Anticommutation bounds for Ising bonds with mixed axes on a 12-site fragment of the triangular lattice

With Pauli matrices X, Y, Z on 12 sites, H is the sum of
−3XᵢXⱼ on i–j = 1–4, 2–6, 3–4, 6–7
−2ZᵢZⱼ on i–j = 4–5, 5–6, 8–11, 9–11, 10–11, 11–12
−3YᵢYⱼ on i–j = 1–3, 2–7, 4–8, 5–8, 5–9, 6–9, 8–9, 8–10, 9–12
Bound its lowest eigenvalue E₀.

Bounds, including those on the stars' eigenvalues, are rounded outwards (lower ones down, upper ones up). Percentages come from the printed bounds.

The 19 terms alone give E₀ ≥ −13×3 − 6×2 = −51. If strings P anticommute in pairs, (Σ cP)² = Σ c². Split H into such groups, and add up their minima:
  −3X₁X₄ − 3Y₁Y₃ ≥ −√18
  −3X₂X₆ − 3Y₂Y₇ ≥ −√18
  −3X₃X₄ − 2Z₄Z₅ − 3Y₄Y₈ ≥ −√22
  −3X₆X₇ − 2Z₅Z₆ − 3Y₆Y₉ ≥ −√22
  −2Z₈Z₁₁ − 3Y₅Y₈ ≥ −√13
  −2Z₉Z₁₁ − 3Y₅Y₉ ≥ −√13
  −2Z₁₀Z₁₁ − 3Y₈Y₁₀ ≥ −√13
  −2Z₁₁Z₁₂ − 3Y₉Y₁₂ ≥ −√13
  −3Y₈Y₉ ≥ −3
So E₀ ≥ −2×√18 − 2×√22 − 4×√13 − 3 ≥ −35.289.

Halving some terms between two groups does better:
  −3X₁X₄ − 2Z₄Z₅ − 3Y₄Y₈ ≥ −√22
  −3X₂X₆ − 3Y₂Y₇ ≥ −√18
  −3X₃X₄ − 3Y₁Y₃ ≥ −√18
  −3X₆X₇ − 2Z₅Z₆ − 3Y₆Y₉ ≥ −√22
  −Z₈Z₁₁ − 3Y₅Y₈ ≥ −√10
  −Z₈Z₁₁ − 3Y₈Y₉ ≥ −√10
  −2Z₉Z₁₁ − 3Y₅Y₉ ≥ −√13
  −2Z₁₀Z₁₁ − 3Y₈Y₁₀ ≥ −√13
  −2Z₁₁Z₁₂ − 3Y₉Y₁₂ ≥ −√13
So E₀ ≥ −2×√22 − 2×√18 − 2×√10 − 3×√13 ≥ −35.008.

Or split H into stars, each with half of each of one site's bonds. Their lowest eigenvalues are at least −2.122 for {1,2,3,7}, −3.501 for {4,6}, −3.606 for {5}, −6.083 for {8,9}, −1.803 for {10,12} and −4 for {11}, so E₀ ≥ −38.868.

From above, take a stabilizer state with X₁X₄ = X₂X₆ = X₃X₄ = X₆X₇ = Y₅Y₈ = Y₅Y₉ = Y₈Y₁₀ = Y₉Y₁₂ = +1. Then Y₈Y₉ = Y₅Y₈·Y₅Y₉ = +1. The other 10 terms average 0, as each anticommutes with one of these (Z₄Z₅ with X₁X₄, Z₅Z₆ with X₂X₆, Z₈Z₁₁ with Y₅Y₈, Z₉Z₁₁ with Y₅Y₉, Z₁₀Z₁₁ with Y₈Y₁₀, Z₁₁Z₁₂ with Y₉Y₁₂, Y₁Y₃ with X₁X₄, Y₂Y₇ with X₂X₆, …). So E₀ ≤ −9×3 = −27.

A Lanczos vector on 4096 states certifies E₀ ≤ −33.93124. Relative to that upper bound, the groups are 3.2% off, the stars 15% and the stabilizer state 20%. A moment bound minimizes ⟨H⟩ requiring only ⟨O†O⟩ ≥ 0, for O in the span of 1 and:
  the 36 single Paulis (33 moments after symmetry): no gain over −51
  the 19 terms, knowing only which anticommute (Lovász): E₀ ≥ −34.908, 2.9% off
  the terms, with their true products (69 moments): E₀ ≥ −34.716, 2.3% off
  + all strings on a site or bond (290 moments, 0.3 s): E₀ ≥ −34.172, 0.71% off
  + products of touching terms (441 moments, 0.6 s): E₀ ≥ −33.990, 0.17% off
  + products of any two terms (1169 moments, 6 s): E₀ ≥ −33.9364, 0.015% off

Uncertified means of each type of term:
term | Lovász | last relaxation | a ground state
XX | 0.673 | 0.700 | 0.699
ZZ | 0.457 | 0.319 | 0.316
YY | 0.791 | 0.804 | 0.806